Casimir bounds for V₈Cr₂ as a 10-site fragment of the face-centred cubic lattice

Sites 1, 10 are Cr³⁺ (s = 3/2); sites 2…9 are V⁴⁺ (s = 1/2). H = Σ J Sᵢ·Sⱼ over 12 bonds (model values, cm⁻¹):
J = 200 on 2–3, 2–6, 2–7, 3–4, 4–5, 4–9, 5–9, 6–7, 7–8, 8–9
J = 20 on 1–2, 9–10
Bound E₀, the lowest of its 4096 energies, by splitting H into solvable pieces.

Bounds are rounded outwards (lower ones down, upper ones up). Gaps, the slack and its shares come from the printed numbers.

If H is a sum of pieces, E₀ is at least the sum of their lowest eigenvalues. S(A) sums the spins on the sites A, so S(A)² = Σ s(s+1) + 2Σ Sᵢ·Sⱼ. Two such spins of sizes a and b, coupled to c (written a ⊗ b → c), have S(A)·S(B) = [c(c+1) − a(a+1) − b(b+1)]/2. Images are under (1 10)(2 9)(3 8)(4 7)(5 6).

Minimizing each bond, E₀ ≥ −2×20×(1/2)×(3/2 + 1) − 10×200×(1/2)×(1/2 + 1) = −1550. That would need S₂·S(1,3,6,7) = −1.25 − 3×0.75 = −3.5, below its minimum −2.

A star is a site with some of its neighbours. A linear program shares the couplings among stars:
  20 S₂·S(1,3,6,7) ≥ −20×(1/2)×(3 + 1) = −40; likewise S₉·S(4,5,8,10)
  180 S₂·S(3,6,7) ≥ −180×(1/2)×(3/2 + 1) = −225; likewise S₉·S(4,5,8)
  200 S₄·S(3,5) ≥ −200×(1/2)×(1 + 1) = −200; likewise S₇·S(6,8)
Pairs in several pieces get their full J: 180 + 20 = 200 on 2–3, 2–6, 2–7 (and pairs equivalent by symmetry). So E₀ ≥ −2×40 − 2×225 − 2×200 = −930. No weights do better: ⟨Sᵢ·Sⱼ⟩ = −0.75 on 1–2, 2–3, 4–5, 6–7, 8–9, 9–10; −0.25 on 2–6, 2–7, 3–4, 4–9, 5–9, 7–8 obeys all such inequalities at this energy. But it makes S(2,6,7)² = 2.25 + 2×(−2×0.25 − 0.75) = −0.25, below its minimum 0.75.

Adding triangles:
  20 S₂·S(1,3,6,7) ≥ −20×(1/2)×(3 + 1) = −40; likewise S₉·S(4,5,8,10)
  90 S(2,6,7)² ≥ 90×(1/2)×(3/2) = 67.5; likewise S(4,5,9)²
  180 S₃·S(2,4) ≥ −180×(1/2)×(1 + 1) = −180; likewise S₈·S(7,9)
  20 S₄·S(3,5) ≥ −20×(1/2)×(1 + 1) = −20; likewise S₇·S(6,8)
Pairs in several pieces get their full J: 180 + 20 = 200 on 2–3, 2–6, 2–7, 3–4, 4–5 (and pairs equivalent by symmetry). Subtract the squares' s(s+1) terms, 540×0.75 = 405. So E₀ ≥ −2×40 + 2×67.5 − 2×180 − 2×20 − 405 = −750.

S(A)², S(B)² and S(A)·S(B) commute, so mixed pieces are solvable too, bonded or not:
  20 S₂·S(1,3,6,7) + (5/3) S(1,3,6,7)² is least at 1/2 ⊗ 3 → 5/2: 20×(−2) + (5/3)×12 = −20 [2 images]
  −(10/3) S(1,3)·S(6,7) − (5/3) S(1,3)² + (10/3) S(6,7)² is least at 2 ⊗ 1 → 3: −(10/3)×2 − (5/3)×6 + (10/3)×2 = −10 [2 images]
  20 S₄·S(3,5,9) + (10/3) S(3,5,9)² is least at 1/2 ⊗ 3/2 → 1: 20×(−5/4) + (10/3)×(15/4) = −25/2 [2 images]
  85 S(2,6,7)² ≥ 85×(1/2)×(3/2) = 255/4; likewise S(4,5,9)²
  180 S₃·S(2,4) ≥ −180×(1/2)×(1 + 1) = −180; likewise S₈·S(7,9)
  −(20/3) S₃·S(5,9) + (5/3) S(5,9)² is least at 1/2 ⊗ 1 → 3/2: −(20/3)×(1/2) + (5/3)×2 = 0 [2 images]
  −10 S₂·S₇ ≥ −10×(1/2)×(1/2) = −5/2; likewise S₄·S₉
Pairs in several pieces get their full J: 10/3 − 10/3 = 0 on 1–3, 1–6, 1–7, 3–6, 3–7; 180 + 20 = 200 on 2–3, 3–4; 170 + 20 + 20/3 + 10/3 = 200 on 2–6, 4–5; 170 + 2×20 − 10 = 200 on 2–7; 20/3 − 20/3 = 0 on 2–8, 3–5 (and pairs equivalent by symmetry). Subtract the squares' s(s+1) terms, (1670/3)×(3/4) = 835/2. So E₀ ≥ −2×20 − 2×10 − 2×25/2 + 2×255/4 − 2×180 − 2×5/2 − 835/2 = −740.

Any state's mean energy bounds E₀ from above. A collinear state with 2, 4, 7, 9 down frustrates 2–7, 4–9 and gives −8×50 − 2×15 + 2×50 = −330. In a coupled state Sᵢ acts as gᵢS(A) (projection theorem), with g = 1 at first. Joining A to B adds the energy K times the product S(A)·S(B), where K = Σ J gᵢgⱼ over the bonds between them:
  Align S(2,4) to 1: g = 1/2.
  Align S(5,6) to 1: g = 1/2.
  Align S(7,9) to 1: g = 1/2.
  S(2,4) with S₃, 1 ⊗ 1/2 → 1/2: product (0.75 − 2 − 0.75)/2 = −1, K = 2×200×(1/2) = 200, energy −200; g scales by (2 − 1)/0.75 = 4/3 and −1/3.
  S₁ with S₁₀, 3/2 ⊗ 3/2 → 0: product (0 − 3.75 − 3.75)/2 = −3.75, K = 0, energy 0.
  S(7,9) with S₈, 1 ⊗ 1/2 → 1/2: product (0.75 − 2 − 0.75)/2 = −1, K = 2×200×(1/2) = 200, energy −200; g scales by (2 − 1)/0.75 = 4/3 and −1/3.
  S(2,3,4) with S(5,6), 1/2 ⊗ 1 → 1/2: product (0.75 − 0.75 − 2)/2 = −1, K = 2×200×(1/2)×(2/3) = 400/3, energy −400/3; g scales by (0.75 − 1)/0.75 = −1/3 and 4/3.
  S(2…6) with S(7,8,9), 1/2 ⊗ 1/2 → 0: product (0 − 0.75 − 0.75)/2 = −0.75, K = 2×200×(−2/9)×(2/3) + 2×200×(2/3)×(2/3) = 3200/27, energy −800/9.
So E₀ ≤ −2×200 − 400/3 − 800/9 = −5600/9, with S = 0.

method | certified E₀ | relative gap to −672.82
12 bonds | ≥ −1550.00 | 130%
+ 34 stars | ≥ −930.00 | 38%
+ 2 triangles | ≥ −750.00 | 11%
14 pieces as above | ≥ −740.00 | 10%
best mixed pieces found (0.5 s) | ≥ −735.47 | 9.3%
SDP, ⟨O†O⟩ ≥ 0 for O linear in the spins (25 moments, <0.1 s) | ≥ −1117.09 | 66%
SDP, O quadratic (392 moments, 0.1 s) | ≥ −679.93 | 1.1%
collinear | ≤ −330.00 | 51%
coupled | ≤ −622.22 | 7.5%
diagonalization (blocks ≤ 201, <0.1 s) | −672.83 to −672.82 | 0

Uncertified ⟨Sᵢ·Sⱼ⟩, averaged over images, in the ground state (coupled state in brackets): −0.35 (0.00) on 1–2, −0.46 (−0.50) on 2–3, −0.39 (−0.33) on 2–6, 0.09 (0.11) on 2–7, −0.48 (−0.50) on 3–4, −0.41 (−0.33) on 4–5. The last split's slack, −672.82 + 740 = 67.18, divides among its pieces by how far their means in that state (from unrounded correlations) exceed their minima:
piece | mean | minimum | share with images
180 S₃·S(2,4) | −169.8 | −180 | 30%
20 S₂·S(1,3,6,7) + (5/3) S(1,3,6,7)² | −12.0 | −20 | 24%
85 S(2,6,7)² | 71.6 | 63.75 | 23%
−(10/3) S(1,3)·S(6,7) − (5/3) S(1,3)² + (10/3) S(6,7)² | −6.7 | −10 | 10%
20 S₄·S(3,5,9) + (10/3) S(3,5,9)² | −10.3 | −12.5 | 7%
−10 S₂·S₇ | −0.9 | −2.5 | 5%
−(20/3) S₃·S(5,9) + (5/3) S(5,9)² | 0.54 | 0 | 2%
Rounding makes the shares total 101%.

Diagonalization finds S = 3 for the ground state, not the coupled state's 0. It puts other total spins, led by 2, above −671.90, so at least 0.92 cm⁻¹ higher.